Ground-state bootstrap of a loop of three Josephson junctions

Superconducting islands 1 and 2 and the ground, 0, are joined by the junctions 1–0, 1–2 (flux phase π) and 2–0 (area 0.5). A junction of the default area, 1, has capacitance C and Josephson energy 10, in units of e²/2C. A further capacitance 0.5C joins 1–0. H = 4nᵀc⁻¹n + V, where c is the capacitance matrix in units of C, nⱼ = −i ∂/∂φⱼ counts Cooper pairs, with no cut-off, and
  V = −10 cos φ₁ − 5 cos φ₂ + 10 cos(φ₁ − φ₂).
Bound the ground energy E₀ on both sides.

Bounds, including derived ones, are rounded outwards (lower ones down, upper ones up). Gaps and growth factors come from the printed numbers.

Here c = [2.5, −1; −1, 1.5], so the charging energy is (24n₁² + 32n₁n₂ + 40n₂²)/11. The ground state is invariant under (φ₁, φ₂) → (−φ₁, −φ₂). For an angle θ, write i[H, θ] = 2κm with [θ, m] = i, and V′ = i[m, V]. The stationarity of m sin tθ is the recursion 2κt⟨m cos tθ m⟩ = ⟨V′ sin tθ⟩ − ½κt³⟨cos tθ⟩. For instance, at t = 1:
  θ = φ₁: κ = 24/11, m = (3n₁ + 2n₂)/3, V′ = (30 sin φ₁ + 10 sin φ₂ − 10 sin(φ₁ − φ₂))/3
    ⟨m cos θ m⟩ = (165 − 36⟨cos φ₁⟩ − 55⟨cos φ₂⟩ − 165⟨cos 2φ₁⟩ − 55⟨cos(φ₁ + φ₂)⟩ + 55⟨cos(φ₁ − φ₂)⟩ + 55⟨cos(2φ₁ − φ₂)⟩)/144
  θ = φ₁ − φ₂: κ = 32/11, m = 0.25n₁ − 0.75n₂, V′ = 2.5 sin φ₁ − 3.75 sin φ₂ − 10 sin(φ₁ − φ₂)
    ⟨m cos θ m⟩ = (−440 + 165⟨cos φ₁⟩ + 110⟨cos φ₂⟩ − 128⟨cos(φ₁ − φ₂)⟩ − 110⟨cos(2φ₁ − φ₂)⟩ − 165⟨cos(φ₁ − 2φ₂)⟩ + 440⟨cos(2φ₁ − 2φ₂)⟩)/512
  θ = φ₂: κ = 40/11, m = 0.4n₁ + n₂, V′ = 4 sin φ₁ + 5 sin φ₂ + 6 sin(φ₁ − φ₂)
    ⟨m cos θ m⟩ = (55 − 66⟨cos φ₁⟩ − 40⟨cos φ₂⟩ − 44⟨cos(φ₁ + φ₂)⟩ + 44⟨cos(φ₁ − φ₂)⟩ − 55⟨cos 2φ₂⟩ + 66⟨cos(φ₁ − 2φ₂)⟩)/160

For a real periodic F, H is the local energy ε = (H exp F)/exp F plus a positive form in the operators ∂ⱼ − ∂ⱼF. Take
  F = 1.2 cos φ₁ + 0.4 cos φ₂ − 1.1 cos(φ₁ − φ₂)
  ∂₁F = −1.2 sin φ₁ + 1.1 sin(φ₁ − φ₂)
  ∂₂F = −0.4 sin φ₂ − 1.1 sin(φ₁ − φ₂)
  ε = (−996 − 1766 cos φ₁ − 711 cos φ₂ + 432 cos 2φ₁ + 192 cos(φ₁ + φ₂) + 1678 cos(φ₁ − φ₂) + 80 cos 2φ₂ − 264 cos(2φ₁ − φ₂) − 264 cos(φ₁ − 2φ₂) + 484 cos(2φ₁ − 2φ₂))/275
A sum of squares proves ε ≥ −10.9, so E₀ ≥ −10.9. With more harmonics,
  F = 1.59 cos φ₁ + 0.37 cos φ₂ − 0.07 cos 2φ₁ − 1.39 cos(φ₁ − φ₂) + 0.03 cos(2φ₁ − φ₂) + 0.01 cos(φ₁ − 2φ₂) − 0.07 cos(2φ₁ − 2φ₂)
  ε = (−161440 − 131020 cos φ₁ − 53596 cos φ₂ + 58821 cos 2φ₁ + 19604 cos(φ₁ + φ₂) + 120292 cos(φ₁ − φ₂) + 6771 cos 2φ₂ − 13356 cos 3φ₁ − 2072 cos(2φ₁ + φ₂) − 33622 cos(2φ₁ − φ₂) − 28 cos(φ₁ + 2φ₂) − 23406 cos(φ₁ − 2φ₂) + 588 cos 4φ₁ + 7708 cos(3φ₁ − φ₂) + 54788 cos(2φ₁ − 2φ₂) + 592 cos(φ₁ − 3φ₂) − 336 cos(4φ₁ − φ₂) − 8594 cos(3φ₁ − 2φ₂) − 5054 cos(2φ₁ − 3φ₂) + 473 cos(4φ₁ − 2φ₂) + 15604 cos(3φ₁ − 3φ₂) + 15 cos(2φ₁ − 4φ₂) − 420 cos(4φ₁ − 3φ₂) − 196 cos(3φ₁ − 4φ₂) + 784 cos(4φ₁ − 4φ₂))/27500
Now ε ≥ −10.39, so E₀ ≥ −10.39.

At level L, an operator O combines products of up to L of V's exponentials, and of up to L − 1 with one nⱼ. Every state has ⟨O†O⟩ ≥ 0, and the ground state is stationary and has ⟨O†[H, O]⟩ ≥ 0 too. The least and greatest ⟨H⟩ that they allow bound E₀, by exactly checked semidefinite duals. The gap is from the lower bound to the best trial energy, relative to the zero-point energy, E₀ − min V ≈ 4.86.

L | operators | lower, from ⟨O†O⟩ alone | lower | upper | gap | seconds
1 | 9 | −10.83 | −10.66 | none | 0.11 | 0.07
2 | 33 | −10.193 | −10.148 | −8.92 | 0.0024 | 0.3
3 | 75 | −10.148 | −10.136543 | −10.00 | 1.6×10⁻⁵ | 5

Trial states give E₀ ≤ −8.15 (a product state) and E₀ ≤ −10.136467 (all |nⱼ| ≤ 15). With constraints left out at level 2:

restriction | lower | distance from the best trial energy grows by
⟨O†[H, O]⟩ ≥ 0 only at level 1, stationarity kept | −10.189 | ×4.6
no product of two exponentials | −10.217 | ×7.0
no new operator uses φ₁ | −10.203 | ×5.8
no new operator uses φ₁ − φ₂ | −10.219 | ×7.2
no new operator uses φ₂ | −10.162 | ×2.2

The constraints bound other means too. The last two columns are uncertified.

mean of | certified at level 2, with ⟨H⟩ ≤ the trial energy | an optimum of ⟨O†O⟩ ≥ 0 at level 1 | product state
cos φ₁ | [0.764, 0.775] | 0.75 | 0.87
cos(φ₁ − φ₂) | [−0.740, −0.722] | −0.72 | −0.54
cos φ₂ | [−0.506, −0.487] | −0.40 | −0.62
n₁² | [1.043, 1.081] | 0.84 | 0.90
n₁n₂ | [−0.504, −0.471] | −0.39 | 0 within 10⁻⁴
n₂² | [0.399, 0.432] | 0.31 | 0.24

The mean of −5 cos φ₂ is provably positive, so that term is frustrated. O = −sin φ₁ + 0.3 sin φ₂ − 0.7 sin(φ₁ − φ₂) has zero mean, ⟨O[H, O]⟩ ≤ 2.831 and ⟨O²⟩ ≥ 0.916, so E₁ − E₀ ≤ 3.091 (diagonalization gives 2.727). With a flux phase of 0 on junction 1–2 instead, level 2 and a trial state put E₀ in [−17.0862, −17.0809], lower by at least 6.94. With a flux phase of π/2 on junction 1–2 instead, level 2 and a trial state put E₀ in [−14.6954, −14.6906], lower by at least 4.55.